A sum of squares for a Heisenberg magnet on a graph of eight sites and 14 bonds

Site i has spin sᵢ and spin vector Sᵢ (ħ = 1). Enclose the lowest eigenvalue E₀ of
  (a) H = S₁·S₂ + S₁·S₃ + S₁·S₄ + S₂·S₃ + S₂·S₄ + S₃·S₄ + S₃·S₅ + S₄·S₆ + S₅·S₆ + S₅·S₇ + S₅·S₈ + S₆·S₇ + S₆·S₈ + S₇·S₈, with all spins 1/2
  (b) H = 4S₁·S₂ + 4S₁·S₃ + 2S₁·S₄ + 4S₂·S₃ + 2S₂·S₄ + 2S₃·S₄ + 2S₃·S₅ + 3S₄·S₆ + 2S₅·S₆ + 4S₅·S₇ + 4S₅·S₈ + 2S₆·S₇ + 2S₆·S₈ + 4S₇·S₈, with all spins 1/2

Bounds are rounded outwards (lower ones down, upper ones up). Percentages come from the rounded numbers as printed.

(a) The aim is to write the energy as a constant plus squares A†A, whose means cannot be negative. Write [i j] for 4Sᵢ·Sⱼ. For spins ½, [i j]² = 3 − 2[i j] and [i j][j k] + [j k][i j] = 2[i k]. H is unchanged by the site permutations (1 7 2 8)(3 5)(4 6), (1 2) and (3 4)(5 6). Average the ground state over the group that these generate, and write ≃ between operators that then have equal means. Let K = 4H ≃ 2[1 2] + 8[1 3] + 2[3 4] + 2[3 5], and take
  A₁ = 9 + 2[3 5] + 2[5 6] + 3[5 7] + 3[5 8]
    A₁² = 159 + 28[3 5] + 28[5 6] + 36[5 7] + 36[5 8] + 8[3 6] + 12[3 7] + 12[3 8] + 12[6 7] + 12[6 8] + 18[7 8] ≃ 159 + 28[3 5] + 28[3 4] + 96[1 3] + 8[3 6] + 24[1 5] + 18[1 2]
  A₂ = [3 5] + 3[3 6] + 4[3 7] + 4[3 8]
    A₂² = 126 − 2[3 5] + 6[5 6] + 8[5 7] + 8[5 8] − 18[3 6] + 24[6 7] + 24[6 8] − 32[3 7] + 32[7 8] − 32[3 8] ≃ 126 − 2[3 5] + 6[3 4] + 64[1 3] − 18[3 6] − 64[1 5] + 32[1 2]
Let W = 8A₁² + 3A₂², and compare it with the energy term by term:
operator | coefficient in W | in 120K
[1 2] | 8·18 + 3·32 = 240 | 240
[1 3] | 8·96 + 3·64 = 960 | 960
[3 4] | 8·28 + 3·6 = 242 | 240
[3 5] | 8·28 + 3·(−2) = 218 | 240
[3 6] | 8·8 + 3·(−18) = 10 | 0
[1 5] | 8·24 + 3·(−64) = 0 | 0
1 | 8·159 + 3·126 = 1650 | 0
So 120K ≃ W − 1650 − 2[3 4] + 22[3 5] − 10[3 6]. As ⟨W⟩ ≥ 0 and each bracket is −3 or 1, 4E₀ ≥ (−1650 − 2 − 66 − 10)/120 = −72/5 = −14.4.

For an upper bound, take a + b, where a = (1,2)(3,4)(5,6)(7,8), b = (1,2)(3,5)(4,6)(7,8) are products of singlets (↑↓ − ↓↑)/√2. Between two of them, Sᵢ·Sⱼ is −3/4 or 3/4 times the overlap if their bonds link i to j in an odd or even number of steps, and otherwise 0. So
  ⟨a|H|a⟩ = (3/4)(−1 − 1 − 1 − 1) = −3
  ⟨a|b⟩ = 1/2, ⟨a|H|b⟩ = (3/8)(−1 − 1 − 1 − 1 − 1 − 1) = −9/4
  ⟨b|H|b⟩ = (3/4)(−1 − 1 − 1 − 1) = −3
and ⟨H⟩ = [−3 + 2·(−9/4) − 3]/[1 + 2·(1/2) + 1] = −7/2 = −3.5.

Hence −3.6 ≤ E₀ ≤ −3.5, a gap of 2.9% of the trial energy's depth below the spectrum's mean (at 0). Numerically (uncertified) E₀ ≈ −3.5000, so the lower bound has all of the slack.

(b) H is unchanged by the site permutations (1 7 2 8)(3 5)(4 6) and (1 2). Average the ground state over the group that these generate, and write ≃ between operators that then have equal means. Let K = 4H ≃ 8[1 2] + 16[1 3] + 8[1 4] + 4[3 4] + 2[3 5] + 3[4 6], and take
  A₁ = 2[3 5] + 2[5 6] − 3[7 8]
    A₁² = 51 − 8[3 5] + 8[3 6] − 12[3 5][7 8] − 8[5 6] − 12[5 6][7 8] − 18[7 8] ≃ 51 − 8[3 5] + 8[3 6] − 12[1 2][3 5] − 8[3 4] − 12[1 2][3 4] − 18[1 2]
  A₂ = 10 + 3[1 4] + 3[2 4] + 2[3 4] − [4 5] + 3[4 6]
    A₂² = 196 + 42[1 4] + 42[2 4] + 32[3 4] − 22[4 5] + 42[4 6] + 18[1 2] + 12[1 3] − 6[1 5] + 18[1 6] + 12[2 3] − 6[2 5] + 18[2 6] − 4[3 5] + 12[3 6] − 6[5 6] ≃ 196 + 84[1 4] + 26[3 4] − 10[3 6] + 42[4 6] + 18[1 2] + 24[1 3] − 12[1 5] + 36[1 6] − 4[3 5]
  A₃ = 9 + 2[1 2] + 2[1 3] + 3[2 3] + [3 4] + [3 5]
    A₃² = 138 + 40[1 2] + 40[1 3] + 44[2 3] + 16[3 4] + 16[3 5] + 4[1 2][3 4] + 4[1 2][3 5] + 4[1 4] + 4[1 5] + 6[2 4] + 6[2 5] + 2[4 5] ≃ 138 + 40[1 2] + 84[1 3] + 16[3 4] + 16[3 5] + 4[1 2][3 4] + 4[1 2][3 5] + 10[1 4] + 10[1 5] + 2[3 6]
  A₄ = 5[1 6] + 4[2 6] + [4 6] − [5 6]
    A₄² = 129 − 50[1 6] + 40[1 2] + 10[1 4] − 10[1 5] − 32[2 6] + 8[2 4] − 8[2 5] − 2[4 6] − 2[4 5] − 2[5 6] ≃ 129 − 82[1 6] + 40[1 2] + 18[1 4] − 18[1 5] − 2[4 6] − 2[3 6] − 2[3 4]
Let W = 4A₁² + 5A₂² + 12A₃² + 2A₄²:
operator | in W | in 72K
[1 2] | 4·(−18) + 5·18 + 12·40 + 2·40 = 578 | 576
[1 3] | 5·24 + 12·84 = 1128 | 1152
[1 4] | 5·84 + 12·10 + 2·18 = 576 | 576
[3 4] | 4·(−8) + 5·26 + 12·16 + 2·(−2) = 286 | 288
[3 5] | 4·(−8) + 5·(−4) + 12·16 = 140 | 144
[4 6] | 5·42 + 2·(−2) = 206 | 216
[3 6] | 4·8 + 5·(−10) + 12·2 + 2·(−2) = 2 | 0
[1 2][3 5] | 4·(−12) + 12·4 = 0 | 0
[1 2][3 4] | 4·(−12) + 12·4 = 0 | 0
[1 5] | 5·(−12) + 12·10 + 2·(−18) = 24 | 0
[1 6] | 5·36 + 2·(−82) = 16 | 0
1 | 4·51 + 5·196 + 12·138 + 2·129 = 3098 | 0
So 72K ≃ W − 3098 − 2[1 2] + 24[1 3] + 2[3 4] + 4[3 5] + 10[4 6] − 2[3 6] − 24[1 5] − 16[1 6]. Thus 4E₀ ≥ (−3098 − 2 − 72 − 6 − 12 − 30 − 2 − 24 − 16)/72 = −1631/36 ≥ −45.3056.

For an upper bound, take 2a + 3b, where a = (1,2)(3,4)(5,6)(7,8), b = (1,2)(3,5)(4,6)(7,8). So
  ⟨a|H|a⟩ = (3/4)(−4 − 2 − 2 − 4) = −9
  ⟨a|b⟩ = 1/2, ⟨a|H|b⟩ = (3/8)(−4 − 2 − 2 − 3 − 2 − 4) = −51/8
  ⟨b|H|b⟩ = (3/4)(−4 − 2 − 3 − 4) = −39/4
and ⟨H⟩ = [4·(−9) + 12·(−51/8) + 9·(−39/4)]/[4 + 12·(1/2) + 9] = −801/76 ≤ −10.5394.

Hence −11.3264 ≤ E₀ ≤ −10.5394, a gap of 7.5% of the trial energy's depth below the spectrum's mean (at 0). Numerically E₀ ≈ −10.5413, so the lower bound has over 99% of the slack.